Raising a lower bound a few operators at a time: 5 electrons in 4 orbitals of OF at 1.14 Å

OF, with its nuclei 1.14 Å apart along z. We keep 5 electrons in 4 atom-centred combinations of ROHF/cc-pVTZ orbitals of the doublet, and freeze the other 12. They are 1 = sp(O→F), 2 = sp(F→O), 3 = p(O), 4 = p(F).

Let a_p and b_p remove an up and a down electron from orbital p, and E_pq = a_p†a_q + b_p†b_q. Then H = Σ h_pq E_pq + ½ Σ (pq|rs) (E_pq E_rs − δ_qr E_ps) is defined by these rounded integrals, with h_pq = h_qp and (pq|rs) = (qp|rs) = (rs|pq). Any others are set to zero. That can drop small repulsion integrals. With that and the rounding, this H is only a model of the active space. Energies are in millihartree.
h11 = −3320, h22 = −4105, h33 = −2827, h44 = −3491, h12 = −814, h34 = −179
(11|11) = 1030, (11|22) = 657, (11|33) = 812, (11|44) = 504, (22|22) = 1215, (22|33) = 496, (22|44) = 917, (33|33) = 843, (33|44) = 415, (44|44) = 930
(12|12) = 24, (13|13) = 70, (14|14) = 5, (23|23) = 3, (24|24) = 87, (34|34) = 4
(11|12) = 50, (11|34) = 8, (22|12) = 40, (22|34) = 10, (33|12) = 15, (33|34) = −4, (44|12) = 9
(12|34) = 7, (13|14) = 10, (13|23) = 4, (13|24) = 19, (14|23) = 3, (14|24) = 6, (23|24) = 9

E₀ is the lowest energy of this finite-basis H for 5 electrons with total spin 1/2. ⟨H⟩ is linear in the moments γ_pq = ⟨E_pq⟩ and Γ(pq|rs) = ⟨E_pq E_rs⟩ − δ_qr γ_ps, the spin-free one- and two-electron reduced density matrices (RDMs). As H is real, we can take the state to be real, with γ_pq = γ_qp and Γ(pq|rs) = Γ(rs|pq) = Γ(qp|sr). Minimizing ⟨H⟩ over all values of the moments that meet a chosen set of necessary conditions is a semidefinite program, and gives a lower bound (the variational 2-RDM method, or bootstrap).

Our operators are the excitations E_pq, the triplet excitations M_pq = √6 b_p†a_q, the singlet pairs S_pq = b_q a_p + b_p a_q, the triplet pairs T_pq = √6 a_q a_p, the hole pairs S† and T†, and c_p = √2 a_p and c†. The square roots only clear fractions. Averaging a state over all directions of its spin leaves γ and Γ unchanged, so we always do so, for trial states too. Then γ and Γ determine the averages of our operators' products. Normal ordering gives
⟨E_pq†E_rs⟩ = δ_pr γ_qs + Γ(qp|rs)
⟨M_pq†M_rs⟩ = 3δ_pr γ_qs − Γ(qp|rs) − 2Γ(qs|rp)
⟨S_pq†S_rs⟩ = Γ(pr|qs) + Γ(ps|qr)
⟨T_pq†T_rs⟩ = Γ(pr|qs) − Γ(ps|qr)
For holes, add 2δ_pq w_rs + 2δ_rs w_pq − δ_ps w_rq − δ_rq w_ps to each Γ(pq|rs), where w = δ − γ.

The N-representability conditions that we impose are:
- Sum rules, two for the number of electrons and one for the total spin: Σ γ_pp = 5, Σ_r Γ(pq|rr) = 4γ_pq and Σ Γ(pq|qp) = −4.
- Box bounds: 0 ≤ γ_pp ≤ 2, 0 ≤ Γ(pp|qq) ≤ 4, and any other γ is within ±1 and Γ within ±2.
- ⟨A†A⟩ ≥ 0 for each single operator A above.
- The square O†O has ⟨O†O⟩ ≥ 0 for every real combination O of the operators in a chosen basis, so that their moment matrix ⟨A†B⟩ is positive semidefinite. It has a block for each type of operator, and the constant 1 counts as type E. Complete blocks give the P (S, T), Q (S†, T†) and G (E, M) conditions.

This H is small enough to diagonalize, so we do that first. To make a trial state, we take the main kets of the exact lowest state, and optimize and round their amplitudes. This trial state, which we don't normalize, gives an upper bound. In its kets, pq creates the singlet pair a_p†b_q† + a_q†b_p†, pp creates a_p†b_p†, and a lone p creates a_p†.
ψ = 50|12 44 3⟩ + 49|22 44 3⟩ + 36|11 44 3⟩ − 27|22 33 4⟩ − 20|12 33 4⟩ − 11|11 33 4⟩ + 2|13 44 2⟩ − |11 22 3⟩
Its energy is U ≈ −12139.105, and its correlation energy, counted from the determinant of its most occupied natural orbitals, is 30. The orbitals hold 0.83, 1.17, 1.16 and 1.84 electrons. By the gap we mean U minus the lower bound, and by a gain or loss a rise or fall of the lower bound. We also solve with complete blocks beforehand, and use that bound and E₀ to judge our progress and decide when to stop.

We start from an empty basis, and add 31 operators by a quick search that, after each solve, takes the candidate with the highest estimated gain per operator. That gives this basis:
Block E: all but E11, E13, E14, E23 and E24
Block M: M12, M21, M22, M41, M42, M43
Block S: S11, S33, S34
Block S†: all but S14† and S23†
Block T†: T12†, T34†
The bound is then −12167.26.

At each step we look for single operators or small groups that would rule out the current minimizer, and shortlist them, mainly by cheap estimates that use ψ. We try each candidate by solving again, and keep the one that raises the bound most per operator. Those that we show or work through are picked afterwards: the winner, and a sample that favours large gains and violations. Choices are made before rounding, and ties or very near ties are broken arbitrarily. Gains, losses and computed bounds follow from the rounded gaps, so a very small gain or loss shows as zero. Moments, matrix entries, weights and other diagnostics are each rounded from unrounded values, so they can disagree in the last digits, or show as zero when small. Numbers are computed in floating point unless they are called proved. Proved bounds are rounded outwards, and the windows between them come from the printed numbers, as do percentages. By the minimizer we mean the optimal moments, taken near their analytic centre if they aren't unique.

The dual solution is a certificate: it writes ⟨H⟩ as the bound plus nonnegative terms, such as weighted squares. A term's slack is its value in ψ, so the slacks add up to the gap and show where the bound, or ψ, falls short. In a tight certificate, an operator's square can therefore have a large weight only if the operator nearly annihilates ψ. A certificate's split into squares isn't unique, so squares that we quote in different places can come from different splits.

Step 1. The gap is 28.15. We try 24 candidates.
Terms with most slack, taking at most one from each block: the square of E31 + 0.44 E42 + 0.38 E41 + 0.13 E32 with weight 64 has 12; the square of S44† + 0.78 S33† + 0.26 S11† + 0.18 S34† + … with weight 34 has 5.
The off-diagonal moments that lower the minimizer's energy most, relative to ψ, are Γ(13|31) = −0.83 (−0.50 in ψ; coefficient 70 in ⟨H⟩, counting every term with this moment), Γ(13|13) = −0.22 (0.00 in ψ; coefficient 70 in ⟨H⟩) and Γ(24|24) = −0.06 (−0.01 in ψ; coefficient 87 in ⟨H⟩).
As a check, we then solve for each operator not yet in block E, with these gains: E11 → 0.00; E13 → 4.37; E14 → 0.44; E23 → 2.22; E24 → 0.67.
And for each not yet in block M: M11 → 12.96; M13 → 0.02; M14 → 0.84; M23 → 0.02; M24 → 1.05; M31 → 0.26; M32 → 7.28; M33 → 13.31; M34 → 8.67; M44 → 1.58.
And for each not yet in block S: S12 → 4.32; S13 → 0.00; S14 → 0.00; S22 → 0.47; S23 → 0.00; S24 → 0.00; S44 → 1.27.
And for each not yet in block S†: S14† → 1.98; S23† → 16.68.
The best of these is also the best of our candidates. We keep S23†, which puts a singlet pair into sp(F→O) and p(O). The operator S23† + 0.8 S13† puts an electron into the bonding combination of sp(F→O) and sp(O→F), φ2 + 0.8φ1 (where φ_p is orbital p), which already holds 1.98 electrons. So its square averages to only 0.016 in ψ, against 0.39 for S23† alone. The new certificate has S23† in the square of S13† + 0.91 S23† + 0.14 S24†, with weight 45, and its cross terms with S23† supply 11 of the coefficient 18 of Γ(23|42) in ⟨H⟩.

If a square averages to −v at the minimizer, forcing it up to zero should raise the bound by about kv²/2, where k is its stiffness. A new operator often gains more than that, since it allows other squares too. One extra solve gives the stiffness of every square: 1/k = gᵀ(∇²Φ)⁻¹g, where g is the gradient of that average with respect to the independent moments, and Φ = −μ Σ log det is the interior-point solver's barrier, summed over the blocks and scalar inequalities, at the central path's point with μ = gap/200.

Step 2. The gap is 11.47. We try 23 candidates, and show 9.
Terms with most slack: the square of S33† + 0.7 S44† + 0.21 S11† − 0.17 S34† + … with weight 63 has 5.0; the square of E22 + 0.91 E44 + 0.56 E12 − 3.18 + … with weight 95 has 1.8.
(a) The minimizer has Γ(11|22) = 0.575 (0.553 in ψ) and Γ(13|42) = −0.15 (−0.19 in ψ; coefficient 38 in ⟨H⟩). For A = M21, B = M11 and C = M43,
⟨A†A⟩ = 3γ11 − 2Γ(11|22) − Γ(12|21) = 0.822
⟨A†B⟩ = −3Γ(11|12) = −1.160, ⟨B†B⟩ = 3γ11 − 3Γ(11|11) = 1.627
⟨A†C⟩ = −Γ(12|43) − 2Γ(13|42) = −0.103, ⟨B†C⟩ = −Γ(11|34) − 2Γ(13|41) = −0.02, ⟨C†C⟩ = 3γ33 − 2Γ(33|44) − Γ(34|43) = 0.50
So O = A + 0.7B + 0.2C has ⟨O†O⟩ = −0.032, against 0.019 in ψ.
Adding M11 would give the enlarged matrix the lowest eigenvalue −0.041, whose eigenvector's square has stiffness 2500, which suggests a gain of 2.1. It gains 3.05.
(b) The minimizer has Γ(13|13) = −0.12 (0.00 in ψ; coefficient 70 in ⟨H⟩) and Γ(13|23) = 0.11 (0.00 in ψ; coefficient 8 in ⟨H⟩). For A = S11, B = S33, C = S12 and D = S34,
⟨A†A⟩ = 2Γ(11|11) = 0.59
⟨A†B⟩ = 2Γ(13|13) = −0.24, ⟨B†B⟩ = 2Γ(33|33) = 0.69
⟨A†C⟩ = 2Γ(11|12) = 0.77, ⟨B†C⟩ = 2Γ(13|23) = 0.21, ⟨C†C⟩ = Γ(11|22) + Γ(12|21) = 1.11
⟨A†D⟩ = 2Γ(13|14) = 0.05, ⟨B†D⟩ = 2Γ(33|34) = 0.75, ⟨C†D⟩ = Γ(13|24) + Γ(14|23) = −0.06, ⟨D†D⟩ = Γ(33|44) + Γ(34|43) = 1.00
So O = A + 0.9B − 0.7C − 0.6D has ⟨O†O⟩ = −0.64, against 0.12 in ψ.
Adding S12 would give eigenvalue −0.24 and stiffness 210, so we expect 6.0. It gains 3.09.
Gains from other candidates: E14 → 0.53; M23 → 0.23; M23, M31 and M32 → 3.66; M32 → 3.06; M33 → 2.70; S44 → 1.39; S14† → 2.34.
We keep S12, which takes a singlet pair from sp(O→F) and sp(F→O). The operator S12 − 1.2 S11 takes an electron from the antibonding combination of sp(F→O) and sp(O→F), φ2 − 1.2φ1, which holds only 0.016 electrons. So its square averages to only 0.032 in ψ, against 1.1 for S12 alone. The new certificate has S12 in the square of S11 − 0.71 S12 + 0.56 S33 − 0.31 S34, with weight 13, and its cross terms with S12 supply 5.6 of the coefficient 6 of Γ(14|23) in ⟨H⟩.

Step 3. The gap is 8.38. We try 22 candidates, and show 6.
Slack in each block or other part of the certificate, leaving out any that rounds to zero: single operators 0.1, E 3.7, M 0.5, S 0.8, S† 3.2, T† 0.1.
Off the diagonal, the energy is lowered most by γ34 = 0.375 (0.362 in ψ; coefficient −358 in ⟨H⟩), Γ(13|31) = −0.55 (−0.50 in ψ; coefficient 70 in ⟨H⟩) and Γ(13|13) = −0.05 (0.00 in ψ; coefficient 70 in ⟨H⟩).
The minimizer has γ34 = 0.375 (0.362 in ψ; coefficient −358 in ⟨H⟩) and Γ(23|42) = −0.205 (−0.233 in ψ; coefficient 18 in ⟨H⟩). For A = T24†, B = T23† and C = T13†,
⟨A†A⟩ = 6 − 3γ22 − 3γ44 + Γ(22|44) − Γ(24|42) = 0.177
⟨A†B⟩ = −3γ34 + Γ(22|34) − Γ(23|42) = −0.446, ⟨B†B⟩ = 6 − 3γ22 − 3γ33 + Γ(22|33) − Γ(23|32) = 1.00
⟨A†C⟩ = Γ(12|34) − Γ(14|32) = 0.456, ⟨B†C⟩ = −3γ12 + Γ(12|33) − Γ(13|32) = −1.18, ⟨C†C⟩ = 6 − 3γ11 − 3γ33 + Γ(11|33) − Γ(13|31) = 1.46
So O = A + 0.8B + 0.4C has ⟨O†O⟩ = −0.053, against 0.0019 in ψ.
Adding T13†, T23† and T24† would give eigenvalue −0.034 and stiffness 2900, so we expect 1.7. They gain 2.54, though none of them helps alone.
Other candidates:
add | lowest eigenvector of the enlarged matrix | eigenvalue −v | eigenvector's square in ψ | k | kv²/2 | gain
E23 | 0.8 E31 + 0.5 E41 − 0.3 E32 − 0.1 E23 + … | −0.0055 | 0.0083 | 16000 | 0.24 | 0.39
M11 | 0.8 M11 − 0.4 M12 + 0.3 M22 + 0.1 M21 + … | −0.041 | 0.011 | 810 | 0.68 | 2.21
M32 | 0.8 M42 − 0.4 M41 + 0.3 M32 | −0.034 | 0.0094 | 3000 | 1.7 | 2.17
M33 | 0.7 M43 + 0.5 M22 + 0.4 M12 + 0.3 M33 + … | −0.038 | 0.016 | 2300 | 1.7 | 2.59
S14† | 0.8 S14† + 0.6 S24† + 0.1 S13† − 0.1 S23† | −0.040 | 0.0051 | 2500 | 2.0 | 2.52
We keep M33, which flips the spin in p(O). The operator M33 + 2.3 M43 puts an electron into the combination of orbitals φ3 + 2.3φ4, which already holds 1.99 electrons. So its square averages to only 0.093 in ψ, against 2.5 for M33 alone. The new certificate has M33 in the square of M43 + 0.8 M22 + 0.63 M12 + 0.47 M33 + …, with weight 51.

Step 4. The gap is 5.79. We try 22 candidates.
Slack by part: single operators 0.2, E 1.0, M 1.5, S 0.7, S† 2.2, T† 0.2.
Off the diagonal, the energy is lowered most by Γ(24|24) = −0.042 (−0.007 in ψ; coefficient 87 in ⟨H⟩), Γ(13|13) = −0.04 (0.00 in ψ; coefficient 70 in ⟨H⟩), γ34 = 0.368 (0.362 in ψ; coefficient −358 in ⟨H⟩) and Γ(13|31) = −0.517 (−0.495 in ψ; coefficient 70 in ⟨H⟩).
As a check, we then solve for each operator not yet in block E, with these gains: E11 → 0.00; E13 → 0.27; E14 → 0.29; E23 → 0.23; E24 → 0.35.
And for each not yet in block M: M11 → 0.90; M13 → 0.14; M14 → 0.67; M23 → 0.11; M24 → 0.73; M31 → 0.12; M32 → 0.59; M34 → 0.20; M44 → 0.08.
And for each not yet in block S: S13 → 0.00; S14 → 0.00; S22 → 0.36; S23 → 0.00; S24 → 0.00; S44 → 0.73.
And for each not yet in block S†: S14† → 0.80.
The best of these is also the best of our candidates. We keep M11, which flips the spin in sp(O→F). The operator M11 + 1.2 M21 puts an electron into the bonding combination of sp(O→F) and sp(F→O), φ1 + 1.2φ2, which already holds 1.98 electrons. So its square averages to only 0.051 in ψ, against 1.7 for M11 alone. The new certificate has M11 in the square of M11 + 0.6 M21 − 0.43 M12 + 0.22 M43 + …, with weight 63.

Step 5. The gap is 4.89. We try 21 candidates, and show 6.
Terms with most slack: the square of S44† + 0.43 S33† + 0.25 S34† + 0.18 S22† + … with weight 109 has 1.3; the square of M22 + 0.69 M43 + 0.52 M12 − 0.39 M21 + … with weight 59 has 0.7.
The minimizer has Γ(12|44) = 1.774 (1.790 in ψ; coefficient 18 in ⟨H⟩) and Γ(14|24) = 0.05 (0.01 in ψ; coefficient 12 in ⟨H⟩). For A = M41, B = M42 and C = M24,
⟨A†A⟩ = 3γ11 − 2Γ(11|44) − Γ(14|41) = 0.142
⟨A†B⟩ = 3γ12 − 2Γ(12|44) − Γ(14|42) = 0.229, ⟨B†B⟩ = 3γ22 − 2Γ(22|44) − Γ(24|42) = 0.368
⟨A†C⟩ = −3Γ(14|24) = −0.15, ⟨B†C⟩ = −3Γ(24|24) = 0.11, ⟨C†C⟩ = 3γ44 − 2Γ(22|44) − Γ(24|42) = 2.35
So O = A − 0.6B + 0.1C has ⟨O†O⟩ = −0.020, against 0.020 in ψ.
Adding M24 would give eigenvalue −0.015 and stiffness 4300, so we expect 0.48. It gains 0.47.
Other candidates:
add | eigenvector | −v | in ψ | k | kv²/2 | gain
M13, M14, M32 | 0.8 M42 − 0.6 M41 + 0.2 M32 + 0.06 M14 + … | −0.021 | 0.013 | 2800 | 0.62 | 1.21
M14, M23, M32 | 0.8 M42 − 0.6 M41 + 0.2 M32 + 0.06 M14 + … | −0.021 | 0.014 | 2700 | 0.60 | 1.15
M23 | 0.8 M41 − 0.5 M42 + 0.05 M23 | −0.0040 | 0.0066 | 6600 | 0.05 | 0.06
S44 | 0.6 S11 + 0.5 S33 − 0.4 S34 + 0.1 S44 + … | −0.033 | 0.013 | 1800 | 1.0 | 0.55
T14†, T24† | 0.8 T24† + 0.6 T14† | −0.014 | 0.0020 | 5300 | 0.52 | 0.39
We keep S44, which takes a singlet pair from p(F).

Step 6. The gap is 4.34. We try 22 candidates, and show 11.
(a) The minimizer has Γ(22|34) = 0.461 (0.454 in ψ; coefficient 20 in ⟨H⟩) and Γ(23|42) = −0.223 (−0.233 in ψ; coefficient 18 in ⟨H⟩). For A = M42, B = M32, C = M13 and D = M14,
⟨A†A⟩ = 3γ22 − 2Γ(22|44) − Γ(24|42) = 0.3643
⟨A†B⟩ = −2Γ(22|34) − Γ(23|42) = −0.6991, ⟨B†B⟩ = 3γ22 − 2Γ(22|33) − Γ(23|32) = 1.362
⟨A†C⟩ = −Γ(13|24) − 2Γ(14|23) = −0.098, ⟨B†C⟩ = −3Γ(13|23) = −0.07, ⟨C†C⟩ = 3γ33 − 2Γ(11|33) − Γ(13|31) = 2.16
⟨A†D⟩ = −3Γ(14|24) = −0.120, ⟨B†D⟩ = −2Γ(13|24) − Γ(14|23) = −0.10, ⟨C†D⟩ = 3γ34 − 2Γ(11|34) − Γ(13|41) = 0.70, ⟨D†D⟩ = 3γ44 − 2Γ(11|44) − Γ(14|41) = 3.15
So O = A + 0.5B + 0.05C + 0.04D has ⟨O†O⟩ = −0.0080, against 0.017 in ψ.
Adding M13, M14 and M32 would give eigenvalue −0.022 and stiffness 2800, so we expect 0.68. They gain 1.25, and separately they gain 0.26, 0.25 and 0.10.
(b) The minimizer has Γ(14|42) = −0.882 (−0.895 in ψ; coefficient 12 in ⟨H⟩). For A = E41, B = E42 and C = E14,
⟨A†A⟩ = γ11 + Γ(14|41) = 0.0644
⟨A†B⟩ = γ12 + Γ(14|42) = 0.0840, ⟨B†B⟩ = γ22 + Γ(24|42) = 0.1097
⟨A†C⟩ = Γ(14|14) = −0.040, ⟨B†C⟩ = Γ(14|24) = 0.040, ⟨C†C⟩ = γ44 + Γ(14|41) = 1.07
So O = A − 0.8B + 0.07C has ⟨O†O⟩ = −0.0046, against 0.0058 in ψ.
Adding E14 would give eigenvalue −0.0047 and stiffness 32000, so we expect 0.35. It gains 0.38.
Gains from other candidates: E13 → 0.34; E23 and E24 → 0.59; E24 → 0.40; M13 → 0.26; M23 → 0.24; M44 → 0.05; S22 → 0.20; S14† → 0.18; T14† and T24† → 0.38.
We keep M13, M14 and M32.

Step 7. The gap is 3.09. We try 18 candidates, and show 8.
Slack by part: E 0.63, M 0.99, S 0.27, S† 0.85, T† 0.35.
Terms with most slack: the square of S13† − 0.78 S24† + 0.72 S23† with weight 40 has 0.6; the square of M42 − 0.41 M41 + 0.37 M32 + 0.03 M14 + … with weight 127 has 0.6; the square of E22 + 0.63 E44 − 0.52 E21 − 2.35 + … with weight 862 has 0.43.
(a) The minimizer has Γ(12|43) = 0.413 (0.402 in ψ; coefficient 14 in ⟨H⟩). For A = M42 and B = M31,
⟨A†A⟩ = 3γ22 − 2Γ(22|44) − Γ(24|42) = 0.3455
⟨A†B⟩ = −2Γ(12|43) − Γ(13|42) = −0.6374, ⟨B†B⟩ = 3γ11 − 2Γ(11|33) − Γ(13|31) = 1.165
So O = A + 0.55B has ⟨O†O⟩ = −0.0032, against 0.00077 in ψ.
Adding M31 would give eigenvalue −0.0045 and stiffness 15000, so we expect 0.15. It gains 0.15.
(b) The minimizer has Γ(12|43) = 0.413 (0.402 in ψ; coefficient 14 in ⟨H⟩) and Γ(13|42) = −0.188 (−0.193 in ψ; coefficient 38 in ⟨H⟩). For A = S14† and B = S23†,
⟨A†A⟩ = 2 − γ11 − γ44 + Γ(11|44) + Γ(14|41) = 0.1131
⟨A†B⟩ = Γ(12|43) + Γ(13|42) = 0.2248, ⟨B†B⟩ = 2 − γ22 − γ33 + Γ(22|33) + Γ(23|32) = 0.423
So O = A − 0.5B has ⟨O†O⟩ = −0.0060, against 0.00049 in ψ.
Adding S14† would give eigenvalue −0.0059 and stiffness 30000, so we expect 0.52. It gains 0.79.
(c) The minimizer has Γ(14|42) = −0.891 (−0.895 in ψ; coefficient 12 in ⟨H⟩). For A = E41, B = E42, C = E32 and D = E14,
⟨A†A⟩ = γ11 + Γ(14|41) = 0.0505
⟨A†B⟩ = γ12 + Γ(14|42) = 0.07536, ⟨B†B⟩ = γ22 + Γ(24|42) = 0.1148
⟨A†C⟩ = Γ(14|32) = −0.1513, ⟨B†C⟩ = Γ(23|42) = −0.2390, ⟨C†C⟩ = γ22 + Γ(23|32) = 0.528
⟨A†D⟩ = Γ(14|14) = −0.023, ⟨B†D⟩ = Γ(14|24) = 0.023, ⟨C†D⟩ = Γ(14|23) = 0.01, ⟨D†D⟩ = γ44 + Γ(14|41) = 1.05
So O = A − B − 0.18C + 0.04D has ⟨O†O⟩ = −0.0020, against 0.00086 in ψ.
Adding E14 would give eigenvalue −0.0014 and stiffness 160000, so we expect 0.16. It gains 0.16.
Gains from other candidates: E13 and E24 → 0.23; E24 → 0.15; S22 → 0.13; T13†, T14† and T23† → 0.16; T14† and T24† → 0.01.
We keep S14†, which puts a singlet pair into sp(O→F) and p(F). To see why S14† and S23† go together, note that S14†|22 33 4⟩ = −S23†|12 44 3⟩. These kets have amplitudes −27 and 50 in ψ, so they cancel in S14† − 0.54 S23†. Its square averages to 0.0001 in ψ, against 0.11 for S14† alone. The new certificate has S14† in the square of S24† + 0.87 S23† − 0.68 S14† + 0.19 S13†, with weight 135.

With 9 operators added, the bound is −12141.409 and the gap is 2.304. We stop here, because little is left to gain in this way.

To judge what completing one block would gain, we can add up kv²/2 over the negative eigenvectors that it would have at the last minimizer:
block | lowest eigenvalue | Σ kv²/2 | gain
E | −0.0022 | 0.092 | 0.081
M | −0.0018 | 0.065 | 0.147
S | −0.0052 | 0.14 | 0.107
T | 0.0057 | 0 | 0.000
T† | −0.0042 | 0.10 | 0.159
Completing every block, which gives all of P, Q and G, would leave a gap of 1.917. Adding the T1 and T2 conditions as well, ⟨O†O + OO†⟩ ≥ 0 for every cubic O, would leave 0.308.

To see which of the first 6 choices still matter, we take each out of the final basis in turn:
operators | gain when added | loss if removed now
S23† | 16.68 | 1.95
S12 | 3.09 | 2.42
M33 | 2.59 | 0.75
M11 | 0.90 | 0.146
S44 | 0.55 | 0.524
M13, M14, M32 | 1.25 | 1.86

A cheaper search takes the candidate with the highest score per operator at each step, without trying the others. Let −v be the lowest eigenvalue that the candidate's block would have at the minimizer, and s the average in ψ of that eigenvector's square. To offset the factors √6, we divide the violations in blocks M, T and T† by 3 before comparing them. From the same start, each score picks up to 9 operators, and stops sooner if it finds no candidate that fits. These are its picks, and the gap after each:
By the violation v: S23† → 11.47; S12 → 8.38; S14† → 5.86; S44 → 5.33; S22 → 5.00; M33 → 4.17; E24 → 3.70; M11 → 3.47; M24 → 3.10.
By the relative violation v/(v + s): S23† → 11.47; S14† → 9.13; M11 → 7.46; S12 → 5.49; S44 → 4.91; M32 → 4.72; M31 → 4.45; M24 → 3.09; E23 → 2.865.
By their product v²/(v + s): S23† → 11.47; S12 → 8.38; S14† → 5.86; S44 → 5.33; S22 → 5.00; T13†, T14† and T24† → 3.28; T23† → 2.298.
By the estimate kv²/2, capped at gap × v/(v + s): S23† → 11.47; S12 → 8.38; S14† → 5.86; S44 → 5.33; M33 → 4.35; E24 → 3.88; M24 and M32 → 2.867; E13 → 2.581.
The search above left 2.304 after 9 operators.

The sum-of-squares certificate for the conditions that we chose, rounded to rational numbers and verified in exact arithmetic, proves E₀ ≥ −12141.410. These are some of its main squares:
weight | operator | slack
914 | E22 − 0.5 E21 + 0.48 E44 − 1.98 + … | 0.28
192 | S24† + 0.74 S23† − 0.48 S14† + 0.17 S13† | 0.16
134 | M22 − 0.65 M21 + 0.45 M12 + 0.32 M43 + … | 0.69
120 | M42 − 0.71 M41 + 0.27 M32 + … | 0.25
79 | E31 + 0.55 E42 + 0.39 E41 − 0.39 E32 | 0.17
69 | S12† + 0.69 S22† + 0.49 S11† + 0.17 S34† + … | 0.02
The operator E22 − 1.2 E21 takes an electron from the antibonding combination of sp(F→O) and sp(O→F), φ2 − 1.2φ1, which holds only 0.016 electrons. So its square averages to only 0.058 in ψ, against 1.8 for E22 alone.

With the trial state, we have proved −12141.410 ≤ E₀ ≤ −12139.105, a window of 2.305, or 7.7% of ψ's correlation energy. Our earlier diagonalization gave E₀ ≈ −12139.333, so the lower bound is off by 2.077 and the upper by 0.228.